A strict-correlation bound on the ground state of three electrons hopping on 5 sites of a body-centred cubic lattice

A finite lattice model has three spin-polarized electrons, at most one per site. With coordinates in units of 1/√3, the sites are A (1,3,0), B (0,0,1), C (0,2,1), D (2,2,1), E (1,1,2). The Coulomb pair energy 60/r is rounded to w = 60, 52, 37, 31 at squared distances r² = 1, 4/3, 8/3, 11/3. A neutralizing background, −(3/5)Σ_j w_ij, gives the rounded site energies v = A −113, B −108, C −134, D −125, E −130. With n_i counting the particles on site i, the Hamiltonian is Ĥ = T + Σ v_i n_i + W, where W is the total repulsion and T hops with amplitude −t = −20 along the bonds AC, AD, BE, CE, DE. E₀ is its lowest eigenvalue.

Bounds are rounded outwards (lower ones down, upper ones up). Gaps come from the printed numbers.

The pair energies are
   B  C  D  E
A 31 60 60 37
B    52 37 60
C       52 60
D          60

Upper bounds. Without hopping, the best configuration (list of occupied sites) is BCD, with repulsion 52 + 37 + 52 = 141 and site energy −367, so E₀ ≤ −226. A trial vector from diagonalizing 10 states gives E₀ ≤ −273.39, with ⟨n⟩ = A 0.42, B 0.58, C 0.78, D 0.77, E 0.44 (rounding makes them total 2.99). Gaps are relative to the 47.39 that hopping gains.

Lower bounds. For any potential u, Ĥ = (T + Σ (v_i + u_i) n_i) + (W − Σ u_i n_i). The first part describes free fermions, and is at least the sum of its lowest filled levels, which are rounded down here. The second is classical, and is at least its minimum over the 10 configurations.
1. Take u = 0. The filled levels sum to −168.98 − 131.49 − 128.27 = −428.74. The classical minimum is 128, at ABD (tied with ABE). So E₀ ≥ −300.74 (gap 58%).
2. Take u = −v, which leaves bare hopping. The filled levels sum to −42.72 − 13.25 + 0.00 = −55.97. The classical minimum is 141 − 367 = −226, at BCD. So E₀ ≥ −281.97 (gap 18%).
3. Take the mean field of the trial occupations, Σ_{j≠i} w_ij ⟨n_j⟩, rounded and shifted: u = (19, 0, 14, 6, 35). The filled levels sum to −150.81 − 119.51 − 117.13 = −387.45. The classical minimum is 128 − 54 = 74, at ABE. So E₀ ≥ −313.45 (gap 85%).
4. Maximize over u, which is Kohn–Sham theory with the strictly correlated functional, and round: u = (15, 0, 29, 29, 30). The filled levels sum to −143.45 − 116.76 − 100.45 = −360.66. The classical minimum is 128 − 45 = 83, at ABE (tied with ACE, ADE and BCD). So E₀ ≥ −277.66 (gap 9.0%).

Before u is rounded, mixtures of the free ground states and of the classical minima share one density, A 0.42, B 0.64, C 0.82, D 0.70, E 0.42 (uncertified). The determinant of the filled levels is itself a trial state, with energy at most −272.3. The gap of 4.27 has two sources: the trial vector lies 0.88 above step 4's sum of levels and 3.39 above its classical minimum. Eight of the vector's likeliest configurations are
configuration | repulsion W | Σu | W − Σu above its minimum | probability
BCD | 52 + 37 + 52 = 141 | 58 | 0 | 0.338
CDE | 52 + 60 + 60 = 172 | 88 | 1 | 0.186
ACE | 60 + 37 + 60 = 157 | 74 | 0 | 0.114
ABD | 31 + 60 + 37 = 128 | 44 | 1 | 0.101
ABC | 31 + 60 + 52 = 143 | 44 | 16 | 0.089
ADE | 60 + 37 + 60 = 157 | 74 | 0 | 0.087
ACD | 60 + 60 + 52 = 172 | 73 | 16 | 0.030
BDE | 37 + 60 + 60 = 157 | 59 | 15 | 0.030

Changing the hopping, with u optimized anew and each gap relative to that hopping's gain:
t | E₀ ≥, with u = 0 | E₀ ≥, best u | E₀ ≤ | gap
1 | −261.2 | −227.549 | −226.391 | 296%
3 | −262.6 | −232.31 | −229.16 | 99.68%
10 | −275.4 | −250.46 | −246.17 | 21%
20 | −300.8 | −277.66 | −273.39 | 9.0%
30 | −327.8 | −305.33 | −301.08 | 5.7%
100 | −522.2 | −500.74 | −496.51 | 1.6%